3-state Potts model on the triangular lattice, with J₁, J₂, J₄, J₅ and J₆

The infinite triangular lattice consists of the integer points (x, y), with metric R² = x² + xy + y². Each site has one of 3 colours s, and H = Σ J δ(sᵢ, sⱼ), counting each pair once, with couplings labelled by symmetry class.

class | R² | example | pairs per site
1 | 1 | (0,0) to (1,0) | 3
2 | 3 | (0,0) to (1,1) | 3
4 | 7 | (0,0) to (2,1) | 6
5 | 9 | (0,0) to (3,0) | 3
6 | 12 | (0,0) to (2,2) | 3

Bound the ground-state energy per site, E₀, for (J₁, J₂, J₄, J₅, J₆) = (5, −2, 1, 1, 1), (3, 2, −1, −1, 1) and (10, 8, 1, 9, 6).

With spatial averages P = ⟨δ(sᵢ, sⱼ)⟩, the energy per site is E = 3J₁P₁ + 3J₂P₂ + 6J₄P₄ + 3J₅P₅ + 3J₆P₆. An inequality that holds in every state of a small cluster can be averaged over all the cluster's symmetry images. That makes it a linear constraint on these moments in any configuration, periodic or not. Below, a, b, c, … are the values on a cluster's sites, in order, and brackets give the classes of their pairs. Each step adds a constraint that the last optimum violates, and minimizes E again. The steps were picked from a wider search, with the final certificate known.

For (5, −2, 1, 1, 1), E = 15P₁ − 6P₂ + 6P₄ + 3P₅ + 3P₆. Term by term, E ≥ −6 at the moments (P₁, P₂, P₄, P₅, P₆) = (0, 1, 0, 0, 0).
On the straight row a (0,0), b (1,1), c (2,2) [ab, bc in class 2; ac in 6], weights 1, −1, 1 give ⟨Σ N²⟩ = 3 − 4P₂ + 2P₆ ≥ 1, or L₁ = 1 − 2P₂ + P₆ ≥ 0. Here N is the total weight of the sites of one colour, and 3 integers with a given sum have the least Σ N² when as equal as possible. It was −1 at the last optimum; now linear programming gives E ≥ −3 at (0, 1, 0, 0, 1).
On the triangle a (0,0), b (3,0), c (1,1) [ac, bc in 2; ab in 5], weights 1, 1, −1 give ⟨Σ N²⟩ = 3 − 4P₂ + 2P₅ ≥ 1, or L₂ = 1 − 2P₂ + P₅ ≥ 0. It was −1, but (0, 1/2, 0, 0, 0) still reaches −3.
On the parallelogram a (0,−1), b (−1,0), c (2,0), d (1,1) [ab, cd in 1; ac, ad, bd in 4; bc in 5], unit weights give ⟨Σ N²⟩ = 4 + 4P₁ + 6P₄ + 2P₅ ≥ 4+1+1, or L₃ = −1 + 2P₁ + 3P₄ + P₅ ≥ 0. It was −1; now E ≥ −1 at (0, 1/2, 1/3, 0, 0).
On the rhombus a (0,0), b (1,0), c (0,1), d (1,1) [ab, ac, bc, bd, cd in 1; ad in 2], unit weights give ⟨Σ N²⟩ = 4 + 10P₁ + 2P₂ ≥ 4+1+1, or L₄ = −1 + 5P₁ + P₂ ≥ 0. It was −1/2; now E ≥ 0 at (0, 1, 0, 1, 1).
The certificate is E = 3L₁ + L₂ + 2L₃ + 2L₄ + P₁, in which no term is negative. From above, a search of periodic cells suggests colour 1 where x − y ≡ 0 mod 3; colour 2 for 2; otherwise colour 3 (3-site √3×√3 cell). Per cell 0 of 9, 9 of 9, 0 of 18, 9 of 9 and 9 of 9 pairs are alike, which matches the optimum, so E₀ = 0.
Relative to the ordering energy (a uniformly random configuration’s energy minus this one’s), 7, the gap went 86%, 43%, 43%, 14%, 0, and dropping one constraint reopens it to 43% (L₁), 14% (L₂), 21% (L₃) or 14% (L₄). For general couplings the multipliers are 3J₆ on L₁, 3J₅ − 2J₄ on L₂, 2J₄ on L₃, 3J₂ − 4J₄ + 6J₅ + 6J₆ on L₄ and 3J₁ − 15J₂ + 16J₄ − 30J₅ − 30J₆ on P₁. Varying J₂ alone, the proof holds for −8/3 ≤ J₂ ≤ −29/15.

For (3, 2, −1, −1, 1), E = 9P₁ + 6P₂ − 6P₄ − 3P₅ + 3P₆. With L₁ to L₄, E ≥ −36/5 at (1/5, 0, 1, 1, 0).
On (1,0), (3,1), (0,2) [ac in 2; ab, bc in 4], weights 1, −1, 1 give ⟨Σ N²⟩ = 3 + 2P₂ − 4P₄ ≥ 1, or L₅ = 1 + P₂ − 2P₄ ≥ 0. It was −1; now E ≥ −21/5 at (1/5, 0, 1/2, 1, 0).
On (0,0), (3,0), (0,1) [ac in 1; bc in 4; ab in 5], weights 1, −1, 1 give ⟨Σ N²⟩ = 3 + 2P₁ − 2P₄ − 2P₅ ≥ 1, or L₆ = 1 + P₁ − P₄ − P₅ ≥ 0. It was −3/10; now E ≥ −33/10 at (1/5, 0, 1/2, 7/10, 0).
On the centred triangle a (1,−1), b (−1,0), c (0,0), d (0,1) [ac, bc, cd in 1; ab, ad, bd in 2], unit weights give ⟨Σ N²⟩ = 4 + 6P₁ + 6P₂ ≥ 4+1+1, or L₇ = −1 + 3P₁ + 3P₂ ≥ 0. It was −2/5; now E ≥ −11/4 at (1/6, 1/6, 7/12, 7/12, 0).
On a (1,−1), b (0,0), c (3,0), d (0,1) [ab, bd in 1; ad in 2; ac, cd in 4; bc in 5], weights 1, 1, −1, 1 give ⟨Σ N²⟩ = 4 + 4P₁ + 2P₂ − 4P₄ − 2P₅ ≥ 1+1, or L₈ = 1 + 2P₁ + P₂ − 2P₄ − P₅ ≥ 0. It was −1/4; now E ≥ −2 at (1/6, 1/6, 7/12, 1/3, 0).
The certificate is E + 2 = L₇ + 3L₈ + 3P₆. Take colour 1 where y ≡ 0 mod 3; colour 2 for 1; otherwise colour 3 (3-site cell). Per cell 3 of 9, 0 of 9, 6 of 18, 9 of 9 and 0 of 9 pairs are alike, and the moments are (1/3, 0, 1/3, 1, 0), so E₀ = −2.
Relative to the ordering energy, 3 + 2 = 5, the gap went 104%, 44%, 26%, 15%, 0, and dropping one constraint reopens it to 8.0% (L₇) or 15% (L₈). The simpler choice of colour 1 everywhere has moments (1, 1, 1, 1, 1), so the certificate's nonzero terms are L₇ = 5, L₈ = 1 and P₆ = 1, and it lies 5 + 3·1 + 3·1 = 11 above the lower bound.

For (10, 8, 1, 9, 6), E = 30P₁ + 24P₂ + 6P₄ + 27P₅ + 18P₆. With L₁ to L₈, E ≥ 31/3 at (1/6, 1/6, 2/9, 0, 0).
On the centred hexagon a (2,−1), b (0,0), c (3,0), d (1,1), e (−1,2), f (2,2), g (0,3) [ab, ac, ad, bd, be, cd, cf, de, df, dg, eg, fg in 2; ae, af, bc, bg, cg, ef in 5; ag, bf, ce in 6], weights 1, 1, 1, −1, 1, 1, 1 give ⟨Σ N²⟩ = 7 + 12P₅ + 6P₆ ≥ 4+4+1, or L₉ = −1 + 6P₅ + 3P₆ ≥ 0. It was −1; now E ≥ 29/2 at (1/6, 1/6, 1/6, 1/6, 0).
On a (2,−1), b (0,0), c (3,0), d (−2,1), e (0,1), f (−1,2), g (2,2), k (0,3), with [ab] for δ(a, b), add these lines, whose means follow the arrows:
  3([be] + [ef]) → 6P₁
  3([ab] + [ac] + [bf] + [cg] + [fk] + [gk]) → 18P₂
  3([ce] + [eg]) → 6P₄
  3([af] + [ag] + [bc] + [bk] + [ck] + [fg]) → 18P₅
  5[ak] + 3([bg] + [cf]) + 2([ad] + [dk]) → 15P₆
  [ae] + [ek] − 2[de] → 0, in a further class 3, with R² = 4
Over 3⁸ states the least sum is 13, so L₁₀ = −13 + 6P₁ + 18P₂ + 6P₄ + 18P₅ + 15P₆ ≥ 0. It was −5; now E ≥ 628/33 at (16/99, 19/99, 59/99, 0, 1/3).
On a (1,−2), b (2,−1), c (0,0), d (3,0), e (−2,1), f (1,1), g (−1,2), k (2,2), l (0,3), add:
  3([bc] + [bd] + [cg] + [gl]) + 2([ab] + [ac] + [ce] + [dk] + [eg] + [kl]) − 4[fk] → 20P₂
  4([ae] + [af] + [ef]) + 3([bg] + [cd] + [cl] + [dl]) + 2([bk] + [gk]) → 28P₅
  3([bl] + [dg]) + 2([ad] + [ag] + [be] + [ck] + [el]) → 16P₆
  2([al] + [de]) − 2([ak] + [ek]) → 0, in a further class 10, with R² = 21
Over 3⁹ states the least sum is 12, so L₁₁ = −3 + 5P₂ + 7P₅ + 4P₆ ≥ 0. It was −70/99; now E ≥ 2526/131 at (52/393, 133/393, 31/131, 10/393, 37/131).
On a (0,−1), b (1,−1), c (2,−1), d (−1,0), e (0,0), f (1,0), g (2,0), k (−1,1), l (0,1), m (1,1), o (−1,2), p (0,2), add:
  6([ef] + [el] + [fl]) + 5([be] + [bf] + [ek] + [fm] + [kl] + [lm]) + 3([ab] + [ad] + [ae] + [bc] + [cf] + [cg] + [de] + [dk] + [fg] + [gm] + [ko] + [lo] + [lp] + [mp] + [op]) → 93P₁
  [af] + [ak] + [bd] + [bg] + [bl] + [ce] + [cm] + [dl] + [em] + [eo] + [fk] + [fp] + [gl] + [kp] + [mo] → 15P₂
  [ap] + [co] + [dg] → 3P₅
Over 3¹² states the least sum is 18, so L₁₂ = −6 + 31P₁ + 5P₂ + P₅ ≥ 0. It was −71/393; now E ≥ 15851/816 at (169/1224, 829/2448, 569/2448, 65/2448, 343/1224).
On the sites of L₁₂, add:
  5([ad] + [cg] + [op]) + 3([ab] + [ae] + [bc] + [be] + [bf] + [cf] + [de] + [dk] + [ef] + [ek] + [el] + [fg] + [fl] + [fm] + [gm] + [kl] + [ko] + [lm] + [lo] + [lp] + [mp]) → 78P₁
  2([ak] + [bd] + [bg] + [cm] + [kp] + [mo]) → 12P₂
  [ag] + [am] + [ao] + [bo] + [bp] + [cd] + [ck] + [cp] + [dm] + [dp] + [gk] + [go] → 12P₄
  2([ap] + [co] + [dg]) → 6P₅
Over 3¹² states the least sum is 18, so L₁₃ = −3 + 13P₁ + 2P₂ + 2P₄ + P₅ ≥ 0. It was −89/2448; now E ≥ 10524/541 at (223/1623, 553/1623, 134/541, 20/541, 421/1623).
The certificate is E − 10524/541 = (286/541)L₉ + (404/541)L₁₀ + (705/541)L₁₁ + (273/541)L₁₂ + (411/541)L₁₃. Take colour 1 at (1,−1), (0,0), (5,0), (−1,1), (1,1), (3,1), (2,2), (1,3), (0,5); colour 2 at (2,−1), (−1,0), (4,0), (0,1), (2,1), (4,1), (0,2), (0,3), (1,5); otherwise colour 3, with periods (3,3), (−3,6) (27-site 3√3×3√3 cell). Per cell 12 of 81, 27 of 81, 42 of 162, 0 of 81 and 27 of 81 pairs are alike, and the moments are (4/27, 1/3, 7/27, 0, 1/3), so 10524/541 ≤ E₀ ≤ 20. The gap, (404/541)·(4/9) + (273/541)·(7/27) + (411/541)·(1/9) = 296/541, comes from L₁₀ = 4/9, L₁₂ = 7/27 and L₁₃ = 1/9. The search did not close it.
Relative to the ordering energy, 35 − 20 = 15, the gap went 64%, 37%, 6.5%, 4.8%, 3.8%, 3.6%, and dropping one constraint widens it to 5.9% (L₉), 13% (L₁₀), 6.3% (L₁₁), 4.2% (L₁₂) or 3.8% (L₁₃). The simpler choice of colour 1 where 3x − y ≡ 0, 2, 6, 8 mod 13; colour 2 for 1, 7, 9, 12; otherwise colour 3 (13-site √13×√13 cell) has moments (5/39, 17/39, 11/39, 5/39, 5/39), so the certificate's nonzero terms are L₉ = 2/13, L₁₀ = 20/13, L₁₁ = 23/39, L₁₂ = 11/39 and L₁₃ = 3/13, and it lies (286/541)·(2/13) + (404/541)·(20/13) + (705/541)·(23/39) + (273/541)·(11/39) + (411/541)·(3/13) = 16291/7033 above the lower bound.

The searches whose results were kept took 1 s.